Critical couplings of the tail 1/r⁶ with interior 1, from Birman–Schwinger traces

In the continuum in three dimensions, H = −∇² − g v(r) (ħ = 1, mass ½), with v(r) = 1 for r < 1 and v(r) = 1/r⁶ beyond. Bound states with ℓ = 0 appear at couplings g₁ < g₂ < …. Bound the first two from the sums Tₙ = Σⱼ gⱼ⁻ⁿ, then repeat for ℓ = 1 and for ℓ = 2.

Bounds are rounded outwards (lower ones down, upper ones up). Percentages come from the printed numbers.

At zero energy and r < 1 the radial function is f, with f″ + 2f′/r = −g v f and f(0) = 1, and for r > 1 the decaying radial function is h/r, with h″ = −g v h and h(∞) = 1. They match when the Jost function D(g) = f h + (f′h − f h′), at r = 1, vanishes. In f = Σ(−g)ⁿfₙ and h = Σ(−g)ⁿhₙ, each order multiplies by v and then turns r^p into r^(p+2)/((p + 2)(p + 3)) inside, and r^(−p) into r^(2−p)/((p − 2)(p − 1)) outside. With D = Σ(−g)ⁿdₙ:

f₁ = r²/6 and h₁ = 1/(20r⁴), so at r = 1, f₁ = 1/6, f₁′ = 1/3, h₁′ = −1/5
d₁ = 1/2 + 1/4 = 3/4 = 0.75
f₂ = r⁴/120 and h₂ = 1/(1440r⁸), so at r = 1, f₂ = 1/120, f₂′ = 1/30, h₂′ = −1/180
d₂ = 1/24 + 7/120 + 1/160 = 17/160 = 0.10625
f₃ = r⁶/5040 and h₃ = 1/(224640r¹²), so at r = 1, f₃ = 1/5040, f₃′ = 1/840, h₃′ = −1/18720
d₃ = 1/720 + 3/800 + 11/8640 + 1/17280 = 559/86400 ≈ 0.006469907
d₄ = 3083/13977600, d₅ = 2747/570286080

Decimals are shown rounded, and later steps use unrounded values. D is the determinant Π(1 − g/gⱼ) of a positive kernel, so T₁ = d₁, T₂ = d₁T₁ − 2d₂, and so on by Newton's identities:

T₂ = 9/16 − 17/80 = 7/20 = 0.35
T₃ = 21/80 − 51/640 + 559/28800 = 91/450 ≈ 0.2022222
T₄ = 91/600 − 119/3200 + 559/115200 − 3083/3494400 = 9701/81900 ≈ 0.1184493
T₅ ≈ 0.06947401

Positivity means Tₙ^(−1/n) < g₁ < Tₙ₋₁/Tₙ. By Bonferroni's inequalities, the first zero of D cut off at order n is a lower bound for odd n and an upper one for even n. A validated node count gives 1.70465856 < g₁ < 1.70465857, and brackets give each printed bound's relative error, from the middle of that interval.

n | Tₙ^(−1/n) | Tₙ₋₁/Tₙ | zero at order n
1 | 1.33 (22%) | none | 1.33 (22%)
2 | 1.690 (0.86%) | 2.15 (26%) | 1.785 (4.7%)
3 | 1.70368 (0.057%) | 1.731 (1.5%) | 1.7006 (0.24%)
4 | 1.704577 (0.0048%) | 1.7073 (0.15%) | 1.70482 (0.0095%)
5 | 1.7046511 (0.00044%) | 1.70495 (0.017%) | 1.7046545 (0.00024%)

Four traces also define a 2×2 Ritz problem, (T₁ − gT₂)(T₃ − gT₄) = (T₂ − gT₃)², or g² − (1331145/41531)g + 307125/5933 = 0. Its roots G₁ ≈ 1.705844 and G₂ ≈ 30.346 give g₁ ≤ 1.7059, 2.1 times closer than T₃/T₄, and g₂ ≤ 30.4. Taking G₂⁻⁴ ≈ 1.18×10⁻⁶ out of T₄ raises that trace's bound from 1.704577 to g₁ ≥ 1.704582, which removes 6.1% of its error. Taking G₁⁻² ≈ 0.34365 out of T₂ gives g₂ ≥ 12.5, which is 15% below the node count's g₂ ≈ 14.637.

For ℓ = 1, the divisors are (p + 2)(p + 5) and (p − 2)(p + 1), and D = f h + (f′h − f h′)/3:
f₁ = r²/10 and h₁ = 1/(28r⁴), so at r = 1, f₁ = 1/10, f₁′ = 1/5, h₁′ = −1/7
d₁ = 1/6 + 1/12 = 1/4 = 0.25
f₂ = r⁴/280 and h₂ = 1/(2464r⁸), so at r = 1, f₂ = 1/280, f₂′ = 1/70, h₂′ = −1/308
d₂ = 1/120 + 3/280 + 1/672 = 23/1120 ≈ 0.02053571
f₃ = r⁶/15120 and h₃ = 1/(443520r¹²), so at r = 1, f₃ = 1/15120, f₃′ = 1/2520, h₃′ = −1/36960
d₃ = 1/5040 + 11/23520 + 13/73920 + 1/88704 = 883/1034880 ≈ 0.0008532390
d₄ = 16067/745113600
T₂ = 1/16 − 23/560 = 3/140 ≈ 0.02142857
T₃ = 3/560 − 23/4480 + 883/344960 = 3/1078 ≈ 0.002782931
T₄ = 3/4312 − 69/156800 + 883/4139520 − 16067/186278400 = 557/1455300 ≈ 0.0003827390
Then g² − (565565/7167)g + 1237005/2389 = 0, so 7.1496 ≤ g₁ ≤ 7.223 and, from T₂, 21.0 ≤ g₂ ≤ 71.7.

For ℓ = 2, the divisors are (p + 2)(p + 7) and (p − 2)(p + 3), and D = f h + (f′h − f h′)/5:
f₁ = r²/14 and h₁ = 1/(36r⁴), so at r = 1, f₁ = 1/14, f₁′ = 1/7, h₁′ = −1/9
d₁ = 1/10 + 1/20 = 3/20 = 0.15
f₂ = r⁴/504 and h₂ = 1/(3744r⁸), so at r = 1, f₂ = 1/504, f₂′ = 1/126, h₂′ = −1/468
d₂ = 1/280 + 11/2520 + 1/1440 = 29/3360 ≈ 0.008630952
f₃ = r⁶/33264 and h₃ = 1/(763776r¹²), so at r = 1, f₃ = 1/33264, f₃′ = 1/5544, h₃′ = −1/63648
d₃ = 1/15120 + 13/90720 + 1/17472 + 1/224640 = 1279/4717440 ≈ 0.0002711216
d₄ = 25549/4704860160
T₂ = 9/400 − 29/1680 = 11/2100 ≈ 0.005238095
T₃ = 11/14000 − 29/22400 + 1279/1572480 = 187/614250 ≈ 0.0003044363
T₄ = 187/4095000 − 319/7056000 + 1279/31449600 − 25549/1176215040 = 156007/8040532500 ≈ 0.00001940257
Then g² − 146.9905g + 2036.387 = 0, so 15.067 ≤ g₁ ≤ 15.49 and, from T₂, 30.6 ≤ g₂ ≤ 131.6.

In these two cases node counts give g₁ ≈ 7.1585 and 15.133, and g₂ ≈ 27.320 and 42.741, so g₂/g₁ goes from 8.59 to 3.82 and 2.82. Bargmann's 1/T₁ now falls short of g₁ by 44% and 56%, and T₂^(−1/2) by 4.6% and 8.7%. These intervals don't order the second ℓ = 0 level and the first ℓ = 2 level, which the node count puts at g ≈ 14.637 and 15.133.